Certifying the spin gap of the cation of benzocyclobutadiene in the Hubbard model

The neutral parent is C₈H₆, with the SMILES C1=Cc2ccccc21. Its eight carbons, numbered in that order, have one π orbital each, and the nine bonds are 1–2–…–8, 1–8 and 3–8. The Hamiltonian is H = −t Σ hᵢⱼ + U Σ nᵢ↑nᵢ↓, where hᵢⱼ = Σσ (c†ᵢσ cⱼσ + h.c.) hops along a bond. Here t = 1 and U = 1.5, so energies are in units of t.

For seven π electrons in this finite lattice model, E(S) is the lowest energy with total spin S. Which spin lies lowest, and by how much?

Bounds are rounded outwards (lower ones down, upper ones up). Gaps and percentages come from the rounded numbers.

The Hückel levels are ±2.356, ±1.477, ±1.095 and ±0.262, so seven free electrons leave an open shell, with one in the orbital at −0.262. Atom by atom, the frontier orbital is (0.48, 0.48, −0.36, −0.22, 0.30, 0.30, −0.22, −0.36) at −0.262.

S | multiplets | free electrons | E(S) ≤ (numerical eigenvector)
1/2 | 2,352 | −10.12 | −8.133
3/2 | 1,344 | −8.76 | −7.091
5/2 | 216 | −6.19 | −5.157
7/2 | 8 | −2.36 | −2.355

The trial states suggest Δ = E(3/2) − E(1/2) ≈ 1.042, but a positive lower bound on Δ needs a lower bound on E(3/2) above −8.133. We minimize ⟨H⟩ over moments for which ⟨A†B⟩ is a positive semidefinite matrix, and verify the dual solution in interval arithmetic. The sector enters as ⟨A†Z⟩ = 0 for Z = Σnᵢ − 7 and the total Sᶻ − S and S⁺, which annihilate a multiplet's top state. Moments are averaged over the symmetry (1↔2, 3↔8, 4↔7, 5↔6). Rung 0 draws A and B from 1, cᵢσ, nᵢ, nᵢ↑nᵢ↓, cᵢ↑cᵢ↓ and the spins Sᵢ, and each later rung adds a family, all together with adjoints, spin-rotated images and i ↔ j.

rung | added | moments | seconds | E(1/2) ≥ | E(3/2) ≥ | Δ ≥ | Δ ≤
0 | – | 208 and 208 | 0.2 | −10.119 | −8.762 | −0.629 | 3.028
1 | nᵢ↓cᵢ↑ on the 8 atoms | 296 and 296 | 0.3 | −8.423 | −7.391 | 0.742 | 1.332
2 | Sᶻᵢcⱼ↑ + S⁻ᵢcⱼ↓ on the 9 bonds | 668 and 668 | 1.7 | −8.272 | −7.232 | 0.901 | 1.181
3 | Sᶻᵢcₖ↑ + S⁻ᵢcₖ↓ on the 10 pairs i, k two bonds apart | 1393 and 1393 | 10 | −8.220 | −7.196 | 0.937 | 1.129
4 | c†ⱼ↓cᵢ↑cᵢ↓ on the 9 bonds | 2162 and 2162 | 23 | −8.212 | −7.175 | 0.958 | 1.121
5 | c†c and cc on all 28 pairs (the D, Q and G conditions) | 3263 and 3263 | 77 | −8.164 | −7.109 | 1.024 | 1.073
6 | nᵢcⱼ↑ on the 9 bonds | 4122 and 4122 | 133 | −8.157 | −7.105 | 1.028 | 1.066

Rung 1 is the first to prove Δ > 0, and the last bracket is 3.6% as wide as the expected gap. For the other spins, rung 0 without the condition on S⁺ gives E(S) ≥ −6.189 for all S ≥ 5/2. So the ground state is a doublet, and these bounds put every other spin at least 1.028 higher. Here the sectors are small enough for verified Cholesky factorizations of H − E. With the numerical eigenvectors they give −8.1334 ≤ E(1/2) ≤ −8.1333 and −7.0913 ≤ E(3/2) ≤ −7.0912, so 1.0420 ≤ Δ ≤ 1.0422. The differences of each rung's two lower bounds, 1.032, 1.040, 1.024, 1.037, 1.055 and 1.052 from rung 1 on, are only estimates. At rung 4, a rotation-invariant mixture with only ⟨S²⟩ ≥ 15/4 has 1016 moments and gives E(3/2) ≥ −8.228, a loss of 1.053. Keeping Sᶻ = 3/2 but dropping the condition on S⁺ gives −7.175, with no loss at these digits.

Some uncertified moments at rung 6, beside the symmetry-averaged trial states', are:

moment | S = 1/2, optimum | S = 1/2, trial | S = 3/2, optimum | S = 3/2, trial
⟨Sᶻ₁⟩ | 0.119 | 0.119 | 0.269 | 0.270
⟨Sᶻ₃⟩ | 0.077 | 0.078 | 0.165 | 0.165
⟨Sᶻ₄⟩ | 0.007 | 0.007 | 0.216 | 0.217
⟨Sᶻ₅⟩ | 0.047 | 0.046 | 0.101 | 0.098
⟨h₁₂⟩ | 1.286 | 1.300 | 0.790 | 0.791
⟨h₁₈⟩ | 0.770 | 0.763 | 0.992 | 0.997
⟨h₃₄⟩ | 1.256 | 1.262 | 0.770 | 0.764
⟨h₃₈⟩ | 0.816 | 0.818 | 0.834 | 0.839
⟨h₄₅⟩ | 1.216 | 1.222 | 1.056 | 1.060
⟨h₅₆⟩ | 1.236 | 1.242 | 1.257 | 1.270
electrons per orbital at −1.477 | 1.961 | 1.967 | 1.952 | 1.960
electrons per orbital at −1.095 | 1.951 | 1.960 | 1.008 | 1.002
electrons per orbital at −0.262 | 0.987 | 0.987 | 1.004 | 1.005
electrons per orbital at 0.262 | 0.049 | 0.037 | 0.986 | 0.988
electrons per orbital at 1.095 | 0.034 | 0.030 | 0.022 | 0.018

For other values of U the first rungs give these lower bounds on Δ.

U | E(1/2) ≤ | E(3/2) ≤ | difference | rung 1 | rung 2 | rung 3 | rung 4
1 | −8.736 | −7.599 | 1.137 | 0.986 | 1.065 | 1.086 | 1.098
2 | −7.588 | −6.633 | 0.955 | 0.495 | 0.737 | 0.783 | 0.816
4 | −5.941 | −5.262 | 0.679 | −0.317 | 0.190 | 0.260 | 0.313
8 | −4.338 | −3.951 | 0.387 | −1.097 | −0.314 | −0.214 | −0.154
16 | −3.302 | −3.140 | 0.162 | −1.470 | −0.571 | −0.438 | −0.383